Gap of a frustration-free condensate with 3 modes

N bosons with annihilators a, b, c have the Hamiltonian H/N, where H = B₁†B₁ + 2B₂†B₂ and
B₁ = a² − 4b²
B₂ = ac − 2bc
Bound the least nonzero level Δ as N → ∞.

All bounds are rounded outwards (lower ones down, upper ones up). The percentage width comes from the printed bounds.

H is a sum of positive terms hᵢⱼ, one for each pair of particles. On monomials in the creation operators it acts by differentiation, and is an integer matrix. It conserves n(c). Two particles: H = [[2,−8], [−8,32]] on a²,b²; H = [[2,−4], [−4,8]] on ac,bc; and H = 0 on any other pair. So a pair term has norm 34.

Upper bounds. A condensate φ on which every B vanishes has zero energy. Move one boson to an eigenvector of the weighted sum of ∇B∇Bᵀ/|φ|². That state is an eigenstate of H/N up to an error of order 1/√N, so each nonzero eigenvalue x is at least Δ. A search for condensates with low x gave these examples. By amplitudes a:b:c,
0:0:1 has [[2,−4,0], [−4,8,0], [0,0,0]], x²(x − 10) = 0, so Δ ≤ 10.
2:−1:0 has [[16,32,0], [32,64,0], [0,0,32]]/5, x(5x − 32)(x − 16) = 0, so Δ ≤ 32/5.
2:1:6 has [[88,−176,0], [−176,352,0], [0,0,0]]/41, x²(41x − 440) = 0, so Δ ≤ 440/41.
2:1:1 has [[3,−6,0], [−6,12,0], [0,0,0]], x²(x − 15) = 0, so Δ ≤ 15.
2:1:2 has [[8,−16,0], [−16,32,0], [0,0,0]]/3, x²(3x − 40) = 0, so Δ ≤ 40/3.

Lower bounds. H² sums products of pair terms that coincide (≥ 0), share one particle (T) or are disjoint (R ≥ 0). If T + tR ≥ κH for n particles and some fixed t, averaging over the n-subsets of N particles gives T + tR(n − 3)/(N − 3) ≥ κH(N − 2)/(n − 2). For large N the left side is at most H², so Δ ≥ κ/(n − 2). For n = 3, κ is the least generalized eigenvalue away from the zero mode. On the classes of connected states on which H acts:
a³,ab²: H = [[6,−8], [−24,32]], T = [[24,−32], [−96,128]], κ = 4
a²b,b³: H = [[2,−24], [−8,96]], T = [[128,−1536], [−512,6144]], κ = 64
a²c,abc,b²c: H = [[6,−4,−8], [−8,10,−8], [−8,−4,48]], T = [[24,8,−128], [16,64,−320], [−128,−160,1152]], 7κ² − 188κ + 352 = 0, κ = (94 − 6√177)/7
ac²,bc²: H = [[4,−8], [−8,16]], T = [[40,−80], [−80,160]], κ = 10
So Δ ≥ 2.02.
For n = 4, t = 1, κ is the least generalized eigenvalue away from the zero mode. On the classes of connected states on which H acts:
a⁴,a²b²,b⁴: H = [[12,−8,0], [−48,34,−48], [0,−8,192]], T + R = [[120,−96,384], [−576,768,−9216], [384,−1536,30720]], κ² − 170κ + 1536 = 0, κ = 85 − √5689
a³b,ab³: H = [[6,−24], [−24,96]], T + R = [[408,−1632], [−1632,6528]], κ = 68
a³c,a²bc,ab²c,b³c: H = [[12,−4,−8,0], [−12,14,−8,−24], [−24,−8,50,−12], [0,−8,−4,120]], T + R = [[120,0,−192,192], [0,312,−240,−2304], [−576,−240,1536,−1728], [192,−768,−576,11136]], 7κ³ − 902κ² + 24456κ − 111744 = 0, κ = 5.724
a²c²,abc²,b²c²: H = [[10,−8,−8], [−16,20,−16], [−8,−8,64]], T + R = [[144,−96,−192], [−192,456,−1056], [−192,−528,2880]], 3κ² − 182κ + 1968 = 0, κ = (91 − √2377)/3
ac³,bc³: H = [[6,−12], [−12,24]], T + R = [[120,−240], [−240,480]], κ = 20
So Δ ≥ 2.86.

Lower bounds on Δ as n grows. Knabe's version uses only the n-particle gap ε and the pair term's norm, and the other columns are κ/(n − 2):
n | largest matrix | gap ε of H ≥ | Knabe (ε − 34)/(n − 2) | t = 0 | t = 1 | t = 100 | seconds
3 | 3 | 14 | none | 2.02 | 2.02 | 2.02 | 0.03
4 | 4 | 18.74 | none | 2.36 | 2.86 | 4.78 | 0.03
5 | 5 | 24.13 | none | 2.63 | 3.58 | 5.87 | 0.04
7 | 7 | 36.21 | 0.442 | 3.03 | 4.68 | 6.334 | 0.05
10 | 10 | 55.56 | 2.695 | 3.42 | 5.52 | 6.385 | 0.08
15 | 15 | 87.85 | 4.14 | 3.67 | 5.94 | 6.3925 | 0.1
25 | 25 | 152 | 5.13 | 3.87 | 6.16 | 6.3959 | 0.2

So 6.3959 ≤ Δ ≤ 32/5, a width of 0.064% of the upper bound. A worst state (uncertified) at n = 25, t = 100 has mean composition 77:19:4%, against 80:20:0% for the best condensate above.